Charge transfer with five strictly correlated electrons on 11 sites of a simple cubic lattice

A finite lattice model has five electrons, at most two per site. The sites are A (2,1,0), B (2,0,1), C (4,0,1), D (2,1,1), E (3,1,1), F (4,1,1), G (3,2,1), H (0,0,2), J (1,0,2), K (2,0,2), L (3,0,2). The softened Coulomb pair energy 500/√(r² + 9) is rounded to w = 158, 151, 144, 139, 134, 129, 118, 115, 112, 104, 98, 96 at squared distances r² = 1, 2, 3, 4, 5, 6, 9, 10, 11, 14, 17, 18. A pair on one site has w = 167. For 0 ≤ x ≤ 0.9 the mean occupations are ρ = A 0.4, B 0.3, C 0.5, D 0.9 − x, E 0.6, F 0.5, G x, H 0.3, J 0.4, K 0.5, L 0.6. A plan is a mixture of configurations (lists of occupied sites) with these means, and V(x) is the least mean repulsion of any plan.

The pair energies are
    A   B   C   D   E   F   G   H   J   K   L
A 167 151 129 158 151 134 144 118 129 134 129
B     167 139 158 151 134 134 134 151 158 151
C         167 134 151 158 134  98 115 134 151
D             167 158 139 151 129 144 151 144
E                 167 158 158 112 129 144 151
F                     167 151  96 112 129 144
G                         167 104 118 129 134
H                             167 158 139 118
J                                 167 158 139
K                                     167 158
L                                         167

Lower bounds. For a potential u on the sites, let c be the least of repulsion minus summed u over the 2277 configurations. Averaging over a plan gives V(x) ≥ c + Σ u_i ρ_i(x), a line of slope u_G − u_D. Each u below is optimal at the stated x, and a configuration that attains c is in brackets.
1. At x = 0, u = (85, 129, 82, 129, 130, 84, 74, 0, 69, 117, 114) has c = 1374 − 483 = 891 (ACEJK) and Σuρ = 504.3 − 55x, so V ≥ 1395.3 − 55x.
2. At x = 0.9, u = (96, 129, 98, 136, 152, 110, 110, 0, 67, 119, 127) has c = 1322 − 498 = 824 (ACGJL) and Σuρ = 557.2 − 26x, so V ≥ 1381.2 − 26x.
3. Lines 1 and 2 cross at x ≈ 0.49, where u = (85, 127, 85, 127, 131, 88, 80, 0, 69, 115, 115) has c = 1322 − 434 = 888 (ACGJL) and Σuρ = 505.6 − 47x, so V ≥ 1393.6 − 47x.
4. Lines 1 and 3 cross at x ≈ 0.21, where u = (86, 128, 83, 128, 132, 86, 79, 0, 69, 116, 115) has c = 1374 − 486 = 888 (ACEJK) and Σuρ = 506.3 − 49x, so V ≥ 1394.3 − 49x.
5. Lines 2 and 3 cross at x ≈ 0.59, where u = (91, 133, 91, 133, 143, 95, 93, 0, 69, 121, 127) has c = 1322 − 471 = 851 (ACGJL) and Σuρ = 539.1 − 40x, so V ≥ 1390.1 − 40x.
6. Lines 1 and 4 cross at x ≈ 0.17, where u = (84, 128, 81, 128, 130, 84, 75, 0, 69, 116, 113) has c = 1374 − 480 = 894 (ACEJK) and Σuρ = 501.1 − 53x, so V ≥ 1395.1 − 53x.
7. Lines 3 and 4 cross at x = 0.35, where u = (85, 127, 84, 127, 131, 87, 79, 0, 69, 115, 114) has c = 1374 − 484 = 890 (ACEJK) and Σuρ = 504 − 48x, so V ≥ 1394 − 48x.
8. Lines 2 and 5 cross at x ≈ 0.64, where u = (96, 130, 93, 137, 150, 105, 108, 0, 68, 120, 126) has c = 1322 − 491 = 831 (ACGJL) and Σuρ = 552.5 − 29x, so V ≥ 1383.5 − 29x.
9. Lines 2 and 8 cross at x ≈ 0.77, where u = (96, 129, 94, 136, 150, 106, 108, 0, 67, 119, 125) has c = 1322 − 490 = 832 (ACGJL) and Σuρ = 550.8 − 28x, so V ≥ 1382.8 − 28x.

Upper bounds. At both ends, and wherever the highest line changes, a plan attains it:
x = 0: 0.3 ADFJL + 0.2 CDEHL + 0.1 ACEKK + 0.1 BCDEK + 0.1 BDEFK + 0.1 BDFHL + 0.1 CDEJK costs 0.3·1372 + 0.2·1346 + 0.1·1422 + 0.1·1478 + 0.1·1480 + 0.1·1347 + 0.1·1418 = 1395.3.
Lines 1 and 6, x = 0.2/2 = 0.1: 0.3 CDEHL + 0.2 ADFJL + 0.1 ACEJK + 0.1 AEFKK + 0.1 BCDGK + 0.1 BDEFK + 0.1 BDFJL costs 0.3·1346 + 0.2·1372 + 0.1·1374 + 0.1·1424 + 0.1·1422 + 0.1·1480 + 0.1·1416 = 1389.8.
Lines 6 and 4, x = 0.8/4 = 0.2: 0.2 ADFJL + 0.2 BCDGK + 0.2 CDEHL + 0.1 ACEJK + 0.1 AEFKK + 0.1 BEFHL + 0.1 DEFJL costs 0.2·1372 + 0.2·1422 + 0.2·1346 + 0.1·1374 + 0.1·1424 + 0.1·1349 + 0.1·1418 = 1384.5.
Lines 4 and 7, x = 0.3: 0.2 BCDGK + 0.1 ACEJK + 0.1 ACGKK + 0.1 ADFJL + 0.1 AEFJL + 0.1 BEFHL + 0.1 CDEHL + 0.1 DEFHL + 0.1 DEFJL costs 0.2·1422 + 0.1·1374 + 0.1·1368 + 0.1·1372 + 0.1·1376 + 0.1·1349 + 0.1·1346 + 0.1·1349 + 0.1·1418 = 1379.6.
Lines 7 and 3, x = 0.4: 0.2 ACGKK + 0.1 ADFJL + 0.1 AEFJL + 0.1 BCDGK + 0.1 BCEGJ + 0.1 BEFHL + 0.1 CDEHL + 0.1 DEFHL + 0.1 DEFJL costs 0.2·1368 + 0.1·1372 + 0.1·1376 + 0.1·1422 + 0.1·1380 + 0.1·1349 + 0.1·1346 + 0.1·1349 + 0.1·1418 = 1374.8.
Lines 3 and 5, x = 3.5/7 = 0.5: 0.2 ACGKK + 0.2 AEFJL + 0.2 DEFHL + 0.1 BCDGK + 0.1 BCEGJ + 0.1 BEFHL + 0.1 CDGJL costs 0.2·1368 + 0.2·1376 + 0.2·1349 + 0.1·1422 + 0.1·1380 + 0.1·1349 + 0.1·1364 = 1370.1.
Lines 5 and 8, x = 6.6/11 = 0.6: 0.3 DEFHL + 0.2 ACGKK + 0.1 ACGJL + 0.1 AEFJL + 0.1 BCEGJ + 0.1 BCEGK + 0.1 BFGJL costs 0.3·1349 + 0.2·1368 + 0.1·1322 + 0.1·1376 + 0.1·1380 + 0.1·1432 + 0.1·1368 = 1366.1.
Lines 8 and 9, x = 0.7: 0.2 DEFHL + 0.1 ACGJL + 0.1 ACGKK + 0.1 AEFJL + 0.1 AFGKL + 0.1 BCEGJ + 0.1 BCEGK + 0.1 BFGHL + 0.1 CEGJK costs 0.2·1349 + 0.1·1322 + 0.1·1368 + 0.1·1376 + 0.1·1386 + 0.1·1380 + 0.1·1432 + 0.1·1300 + 0.1·1370 = 1363.2.
Lines 9 and 2, x = 1.6/2 = 0.8: 0.2 AFGKL + 0.1 ACGJL + 0.1 AEFJL + 0.1 BCEGJ + 0.1 BCEGK + 0.1 BFGHL + 0.1 CEGHK + 0.1 CEGJK + 0.1 DEFHL costs 0.2·1386 + 0.1·1322 + 0.1·1376 + 0.1·1380 + 0.1·1432 + 0.1·1300 + 0.1·1303 + 0.1·1370 + 0.1·1349 = 1360.4.
x = 0.9: 0.3 AFGKL + 0.2 BCEGJ + 0.1 AEFJL + 0.1 BFGHL + 0.1 CEGHK + 0.1 CEGHL + 0.1 CEGJK costs 0.3·1386 + 0.2·1380 + 0.1·1376 + 0.1·1300 + 0.1·1303 + 0.1·1311 + 0.1·1370 = 1357.8.
Mixing neighbouring plans attains it in between, so V is exact throughout. Its greatest sag below its end-to-end chord is 4.37, and relative to that the largest gap was 50% with 2 lines, 14% with 3 or 4, 9.0% with 5 to 7 and 1.5% with 8.

At a kink two potentials are optimal, so their difference stops a combination of counts n from fluctuating:
x | slope | in every optimal plan
0.1 | −55 → −53 | 2n(G) + n(EFHJ) = 2
0.2 | −53 → −49 | 2n(G) + n(ACEFL) = 3
0.3 | −49 → −48 | 2n(CF) + n(GHJ) = 3
0.4 | −48 → −47 | n(CFGL) = 2
0.5 | −47 → −40 | 7n(G) + 6n(EL) + n(F) − 6n(HJ) = 7, and also n(FG) = 1
0.6 | −40 → −29 | 16n(G) + 11n(F) + 8n(E) + 6n(A) + 5n(D) + 3n(C) + n(H) − 2n(B) = 25, and also n(ABD) = 1
0.7 | −29 → −28 | 2n(CF) + n(AEGH) = 4
0.8 | −28 → −26 | 2n(CF) + n(EGL) = 4
For any bias b between −40 and −29, V(x) − bx is least at x = 0.6.